3 fermions (2 up, 1 down) with Coulomb and linear forces in 3D

In the 3D continuum (ħ = 1), 3 fermions (2 up, 1 down) have H = Σ pᵢ²/2 + Σ (−1/rᵢⱼ + rᵢⱼ/10), with 3 pairs. Bound the lowest energy E at zero total momentum.

Final and intermediate bounds are rounded outwards (lower ones down, upper ones up), with their coefficients rounded in the safe direction. Gaps come from the printed numbers.

1. Hall and Post's identity. At zero total momentum Σ pᵢ² = Σ (pᵢ − pⱼ)²/3, so H is 2/3 of a sum over pairs of h = −∇² − 3/(2r) + 0.15r. Total spin at least 1/2 makes at least 3·3·1/8 + 3/8 = 3/2 of the 3 pairs triplets on average, and those are odd in r. Odd levels lie higher, so that least number is the worst case.

2. A Coulomb envelope. Positive powers of r are convex in 1/r, so they lie above their tangents, and −∇² − g/r ≥ −g²/(2ℓ + 2)² at angular momentum ℓ.
Touching at r = 1.2, h ≥ −∇² + 0.36 − 1.716/r ≥ 0.36 − 1.716²/4 ≥ −0.3762 for even pairs.
Touching at r = 3, h ≥ −∇² + 0.9 − 2.85/r ≥ 0.9 − 2.85²/16 ≥ 0.3923 for odd pairs.
So E ≥ (−0.3762) + 0.3923 ≥ 0.016.

3. Local energies. If φu > 0 and Q = r(h − ε)(φu)/φ ≥ 0, then h ≥ ε at that angular momentum, by Barta's inequality. The polynomial u is the series solution of Q = 0, cut off and rounded down.
Even pairs are lowest at ℓ = 0.
ε = −0.324, φ = exp(−1.1r): Q = −ru″ − (2 − 2.2r)u′ + (0.7 − 0.886r + 0.15r²)u.
Then u = 1 + 0.35r gives Q ≥ 0.129r − 0.161r² + 0.0525r³ ≥ 0, as 0.161² ≤ 4·0.129·0.0525.
ε = −0.305, φ = exp(−1.3r): Q = −ru″ − (2 − 2.6r)u′ + (1.1 − 1.385r + 0.15r²)u.
Then u = 1 + 0.55r + 0.1083r² gives Q ≥ 0.0002r + 0.07054r² − 0.067496r³ + 0.016245r⁴ ≥ 0, as 0.067496² ≤ 4·0.07054·0.016245.
ε = −0.301, φ = exp(−1.4r): Q = −ru″ − (2 − 2.8r)u′ + (1.3 − 1.659r + 0.15r²)u.
Then u = 1 + 0.65r + 0.1676r² + 0.01900r³ gives Q ≥ 0.0004r + 0.00009r² + 0.0037516r³ − 0.006381r⁴ + 0.00285r⁵ ≥ 0, as 0.006381² ≤ 4·0.0037516·0.00285.
Odd pairs are lowest at ℓ = 1.
ε = 0.43, φ = r·exp(−0.9r): Q = −ru″ − (4 − 1.8r)u′ + (2.1 − 1.24r + 0.15r²)u.
Then u = 1 + 0.52r gives Q ≥ 0.02 + 0.788r − 0.495r² + 0.078r³ ≥ 0, as 0.495² ≤ 4·0.788·0.078.
ε = 0.467, φ = r·exp(−1.2r): Q = −ru″ − (4 − 2.4r)u′ + (3.3 − 1.907r + 0.15r²)u.
Then u = 1 + 0.825r + 0.279r² + 0.0464r³ gives Q ≥ 0.0055r + 0.001425r² + 0.07889r³ − 0.04664r⁴ + 0.00696r⁵ ≥ 0, as 0.04664² ≤ 4·0.07889·0.00696.
ε = 0.477, φ = r·exp(−1.6r): Q = −ru″ − (4 − 3.2r)u′ + (4.9 − 3.037r + 0.15r²)u.
Then u = 1 + 1.225r + 0.6885r² + 0.2338r³ + 0.05295r⁴ + 0.008260r⁵ + 0.0008684r⁶ gives Q ≥ 0.0005r + 0.001325r² + 0.0002755r³ + 0.0000394r⁴ + 0.00000125r⁵ + 0.0037853r⁶ − 0.0013984r⁷ + 0.00013026r⁸ ≥ 0, as 0.0013984² ≤ 4·0.0037853·0.00013026.
The first polynomials give E ≥ (−0.324) + 0.43 = 0.106, and the last E ≥ (−0.301) + 0.477 = 0.176.

4. A trial state. Fill the unit oscillator's orbitals, labelled by Cartesian quanta: (0,0,0) (1,0,0) for spin up; (0,0,0) for spin down. The pair distribution follows from the form factors ⟨a|e^(ik·r)|b⟩, quoted without e^(−x/2), where x = k²/2. Each mode contributes the Laguerre polynomial Lₙ(y) on the diagonal, and the squared modulus (m!/n!)y^(n−m)[Lₘ^(n−m)(y)]² between m < n quanta, with y half the square of that component of k. The squared form factors between different orbitals average to x/3 for (0,0,0)(1,0,0).
Averaged over directions, the square of the diagonal form factors' sum is 9 − 2x + x²/5.
Exchange removes the sum of all squared moduli, 2 + x²/5 (spin up) and 1 (spin down).
Halving the rest, Σ⟨e^(ik·rᵢⱼ)⟩ = (3 − x)e^(−x). By Fourier transformation, xʲe^(−x) adds to ⟨rˢ⟩ the Gaussian's value times (−s/2)(1 − s/2)…(j − 1 − s/2).
In Σ⟨1/rᵢⱼ⟩ the powers of x count as 1, 1/2 times √(2/π), which gives (3 − 1/2)·√(2/π) ≥ 1.9947.
In Σ⟨rᵢⱼ⟩ the powers of x count as 1, −1/2 times 2√(2/π), which gives (3 + 1/2)·2√(2/π) ≤ 5.5852.
No particle can lose a quantum, so the centre of mass is in its ground state, and the relative motion has the oscillator energy 1 + 3 = 4, half of it kinetic.

5. The upper bound. Stretching that state by t gives ⟨H⟩ ≤ 2/t² − 1.9947/t + 0.55852t. At t = 1.34, E ≤ 0.374.

Result: 0.176 ≤ E ≤ 0.374. Relative to the trial state's kinetic energy, 2/1.34² ≈ 1.11, the gaps are 32.3% (Coulomb envelope), 24.1% (first polynomial) and 17.8% (last polynomial). The pair's numerical solution, which guided each ε, would give 0.187 (uncertified).

Second case. 3 fermions (2 up, 1 down) have H = Σ pᵢ²/2 + Σ (−1/rᵢⱼ + rᵢⱼ/4), with 3 pairs.

1. Hall and Post's identity. At zero total momentum Σ pᵢ² = Σ (pᵢ − pⱼ)²/3, so H is 2/3 of a sum over pairs of h = −∇² − 3/(2r) + 3r/8. Total spin at least 1/2 makes at least 3·3·1/8 + 3/8 = 3/2 of the 3 pairs triplets on average, and those are odd in r.

2. A Coulomb envelope.
Touching at r = 1, h ≥ −∇² + 0.75 − 1.875/r ≥ 0.75 − 1.875²/4 ≥ −0.1290 for even pairs.
Touching at r = 2.3, h ≥ −∇² + 1.725 − 3.48375/r ≥ 1.725 − 3.48375²/16 ≥ 0.9664 for odd pairs.
So E ≥ (−0.1290) + 0.9664 ≥ 0.837.

3. Local energies.
Even pairs are lowest at ℓ = 0.
ε = −0.03, φ = exp(−1.3r): Q = −ru″ − (2 − 2.6r)u′ + (1.1 − 1.66r + 0.375r²)u.
Then u = 1 + 0.55r gives Q ≥ 0.375r − 0.538r² + 0.206r³ ≥ 0, as 0.538² ≤ 4·0.375·0.206.
ε = 0.014, φ = exp(−1.6r): Q = −ru″ − (2 − 3.2r)u′ + (1.7 − 2.574r + 0.375r²)u.
Then u = 1 + 0.85r + 0.265r² gives Q ≥ 0.001r + 0.3336r² − 0.3634r³ + 0.09937r⁴ ≥ 0, as 0.3634² ≤ 4·0.3336·0.09937.
ε = 0.031, φ = exp(−1.8r): Q = −ru″ − (2 − 3.6r)u′ + (2.1 − 3.271r + 0.375r²)u.
Then u = 1 + 1.05r + 0.452r² + 0.0953r³ gives Q ≥ 0.002r + 0.00045r² + 0.1446r³ − 0.1423r⁴ + 0.03573r⁵ ≥ 0, as 0.1423² ≤ 4·0.1446·0.03573.
Odd pairs are lowest at ℓ = 1.
ε = 1.01, φ = r·exp(−1.1r): Q = −ru″ − (4 − 2.2r)u′ + (2.9 − 2.22r + 0.375r²)u.
Then u = 1 + 0.72r gives Q ≥ 0.02 + 1.45r − 1.23r² + 0.27r³ ≥ 0, as 1.23² ≤ 4·1.45·0.27.
ε = 1.06, φ = r·exp(−1.3r): Q = −ru″ − (4 − 2.6r)u′ + (3.7 − 2.75r + 0.375r²)u.
Then u = 1 + 0.92r + 0.30r² gives Q ≥ 0.02 + 0.046r + 0.515r² − 0.48r³ + 0.112r⁴ ≥ 0, as 0.48² ≤ 4·0.515·0.112.
ε = 1.09, φ = r·exp(−1.5r): Q = −ru″ − (4 − 3r)u′ + (4.5 − 3.34r + 0.375r²)u.
Then u = 1 + 1.12r + 0.506r² + 0.108r³ gives Q ≥ 0.02 + 0.0032r² + 0.1879r³ − 0.1710r⁴ + 0.0405r⁵ ≥ 0, as 0.1710² ≤ 4·0.1879·0.0405.
The first polynomials give E ≥ (−0.03) + 1.01 = 0.98, and the last E ≥ 0.031 + 1.09 = 1.121.

4. A trial state. As in the last case.

5. The upper bound. Stretching that state by t gives ⟨H⟩ ≤ 2/t² − 1.9947/t + 1.3963t. At t = 1.1, E ≤ 1.376.

Result: 1.121 ≤ E ≤ 1.376. Relative to the trial state's kinetic energy, 2/1.1² ≈ 1.65, the gaps are 32.7% (Coulomb envelope), 24.0% (first polynomial) and 15.5% (last polynomial). The pair's numerical solution would give 1.182 (uncertified).